Weighted Anderson clusters for the spin-1 Heisenberg chain with biquadratic exchange

Each site n ∈ ℤ has a spin Sₙ of length 1 (ħ = 1), and

H = Σₙ [Sₙ·Sₙ₊₁ + 2 (Sₙ·Sₙ₊₁)²].

Bound the ground-state energy per site, e, by sharing each coupling among its copies in a finite cluster, equally and then optimally.

Gaps come from the printed, rounded bounds.

If the translates of K add up to H, then e is at least K's lowest level. All bounds are verified and rounded outwards. On S₁S₂, equal shares give

K = S₁·S₂ + 2 (S₁·S₂)².

The sectors of K begin at 6 for total spin 0 (1 multiplet), 1 for 1 (1) and 3 for 2 (1). So e ≥ 1.

On S₁…S₅, equal shares give

K = (1/4) (S₁·S₂ + S₂·S₃ + S₃·S₄ + S₄·S₅) + (1/2) [(S₁·S₂)² + (S₂·S₃)² + (S₃·S₄)² + (S₄·S₅)²].

The lowest sectors of K begin at 1.595 for total spin 0 (6 multiplets), 1.2276 for 1 (15), 1.468 for 2 (15) and 1.551 for 3 (10). So e ≥ 1.227.

The lowest multiplet has ⟨S₁·S₂⟩ = −0.92, ⟨S₂·S₃⟩ = −0.66, ⟨S₃·S₄⟩ = −0.66 and ⟨S₄·S₅⟩ = −0.92; ⟨(S₁·S₂)²⟩ = 1.002, ⟨(S₂·S₃)²⟩ = 1.017, ⟨(S₃·S₄)²⟩ = 1.017 and ⟨(S₄·S₅)²⟩ = 1.002. To first order, moving part of a positive coupling to a copy with a higher mean raises the level. Optimizing and rounding gives

K = 0.15 S₁·S₂ + 0.35 S₂·S₃ + 0.35 S₃·S₄ + 0.15 S₄·S₅ + 0.35 (S₁·S₂)² + 0.65 (S₂·S₃)² + 0.65 (S₃·S₄)² + 0.35 (S₄·S₅)².

The lowest sectors of K begin at 1.461 for total spin 0, 1.2548 for 1, 1.363 for 2 and 1.593 for 3. So e ≥ 1.254. This cluster's 1.255 in the table below uses the shares before rounding.

Matrix-product states of bond dimension χ give e ≤ 1.465 (χ = 2), 1.368 (χ = 4), 1.338 (χ = 8), 1.331 (χ = 16), 1.330 (χ = 32) and 1.329 (χ = 48). For 7 of the 8 clusters tried, picked by their results, the table has the lower bound with equal shares, that level's total spin, and the bound with optimized shares. A gap is the distance to 1.329 as a fraction of that bound's depth below the infinite-temperature energy of 8/3.

cluster | states | equal shares | total spin | gap | optimized | gap | time
S₁S₂ | 9 | 1 | 1 | 25% | 1 | 25% | 0.01 s
S₁S₂S₃ | 27 | 1 | 0 | 25% | 1 | 25% | 0.01 s
S₁…S₄ | 81 | 1.214 | 1 | 8.6% | 1.219 | 8.2% | 0.01 s
S₁…S₅ | 243 | 1.227 | 1 | 7.6% | 1.255 | 5.5% | 0.1 s
S₁…S₆ | 729 | 1.206 | 0 | 9.2% | 1.256 | 5.5% | 0.3 s
S₁…S₇ | 2187 | 1.259 | 1 | 5.2% | 1.287 | 3.1% | 0.7 s
S₁…S₈ | 6561 | 1.265 | 1 | 4.8% | 1.296 | 2.5% | 2 s

So 1.296 ≤ e ≤ 1.329. The lower bound comes from the row S₁…S₈, whose shares are listed below. On S₁…S₇ optimizing gains 0.028. With the rest kept equal, reweighting Sₙ·Sₙ₊₁ alone recovers 88% of the unrounded gain; (Sₙ·Sₙ₊₁)² alone, 11% (separate gains need not add up).

On S₁…S₈, the rounded shares below, listed from left to right, prove e ≥ 1.296. At the optimum, some state of the lowest level gives all copies of a term one mean. The means are uncertified.

term | copies' means at equal shares | new shares | common mean at the optimum | trial state
Sₙ·Sₙ₊₁ | −0.93, −0.73, −0.61, −0.77, −0.61, −0.73, −0.93 | 0.05, 0.13, 0.2, 0.24, 0.2, 0.13, 0.05 | −0.727 | −0.699
(Sₙ·Sₙ₊₁)² | 1.00, 1.01, 1.02, 1.01, 1.02, 1.01, 1.00 | 0.12, 0.26, 0.4, 0.44, 0.4, 0.26, 0.12 | 1.012 | 1.014

Periodic rings have the uncertified energies per site 1.3613 for 8 sites (above [1.296, 1.329]), 1.2970 for 9 (inside) and 1.3605 for 10 (above).

With coupling J on (Sₙ·Sₙ₊₁)², the cluster S₁…S₅ has these rounded best shares. The upper bounds use χ ≤ 16.

J | equal-share bound | shares of Sₙ·Sₙ₊₁ | (Sₙ·Sₙ₊₁)² | e ≥ | e ≤
0.5 | −0.376 | 0.16, 0.34, 0.34, 0.16 | 0.08, 0.17, 0.17, 0.08 | −0.367 | −0.355
1 | 0.205 | 1/6, 1/3, 1/3, 1/6 | 1/6, 1/3, 1/3, 1/6 | 0.232 | 0.300
3 | 2.233 | 0.15, 0.35, 0.35, 0.15 | 0.6, 0.9, 0.9, 0.6 | 2.261 | 2.341
4 | 3.236 | 0.15, 0.35, 0.35, 0.15 | 0.8, 1.2, 1.2, 0.8 | 3.264 | 3.345